Onsager's bound for 64 line charges in a round harmonic trap

64 classical line charges (or point vortices) move in a plane: 6 of kind A (charge q = 1, stiffness s = 1), 50 of kind B (charge q = 1, stiffness s = 3) and 8 of kind C (charge q = 1, stiffness s = 4). A pair at distance r has the energy −qq′ ln r, and the trap gives each particle qsρ²/2, where ρ is its distance from the centre. A charge 10 of the same sign is fixed at the centre. Enclose the lowest energy E₀.

Bounds are rounded outwards (lower ones down, upper ones up). Percentage gaps come from the printed bounds.

Onsager's idea is to smear each charge over a disc of radius a. By Newton's theorem that can only lower the repulsions, and it adds the self-energy q²(1/8 − ½ ln a). The result is a charged fluid, whose energy is convex in its density, so it can't lie below the fluid's equilibrium.

The fluid. A layer that encloses the charge y balances at ρ² = y/s, and adds (y/2)(1 − ln(y/s)) per unit charge, whose integral is y²(3/8 − ¼ ln(y/s)). Stiffer kinds lie inside, with empty gaps between them.
kind | y | ρ | energy
C | 10 to 18 | 1.581 to 2.121 | −14.923
B | 18 to 68 | 2.449 to 4.761 | −1850.123
A | 68 to 74 | 8.246 to 8.602 | −695.014
The total is −2560.060.

Smearing also raises a particle's trap energy by (1/4)qsa². The two costs are least at a² = q/s, when the disc has the fluid's density, and then total q²(3/8 − ½ ln a). The table uses the unrounded a.
kind | a | cost each | cost in all
A | 1 | 0.375 | 2.250
B | 0.5774 | 0.64965 | 32.483
C | 0.5 | 0.72157 | 5.773
Subtracting 40.506 gives E₀ ≥ −2600.57.

The best of 300 numerical descents gives −2600.57 ≤ E₀ ≤ −2595.99. Its particles lie at these ρ:
kind | fluid | crystal | 2a | median distance to the nearest particle of any kind
A | 8.25–8.60 | 6 at 8.39–8.40 | 2.00 | 4.20
B | 2.45–4.76 | 2 at 2.62–2.64, 21 at 2.83–3.47, 27 at 4.07–4.35 | 1.15 | 0.94
C | 1.58–2.12 | 8 at 1.82–1.86 | 1.00 | 1.25

Overlapping discs account for 2.5% of the gap (uncertified, from unrounded values): 66 BB pairs within 1.15, the closest at 0.91. The rest is the smeared crystal's energy above the fluid's. Relative to Σq² = 64, the gap is 7.2%. Other shapes, each at its best size, do no better:
smearing | lower bound | gap
hollow rings | −2603.66 | 12%
Gaussian clouds | −2601.81 | 9.1%
discs of one radius, 0.583 | −2601.31 | 8.3%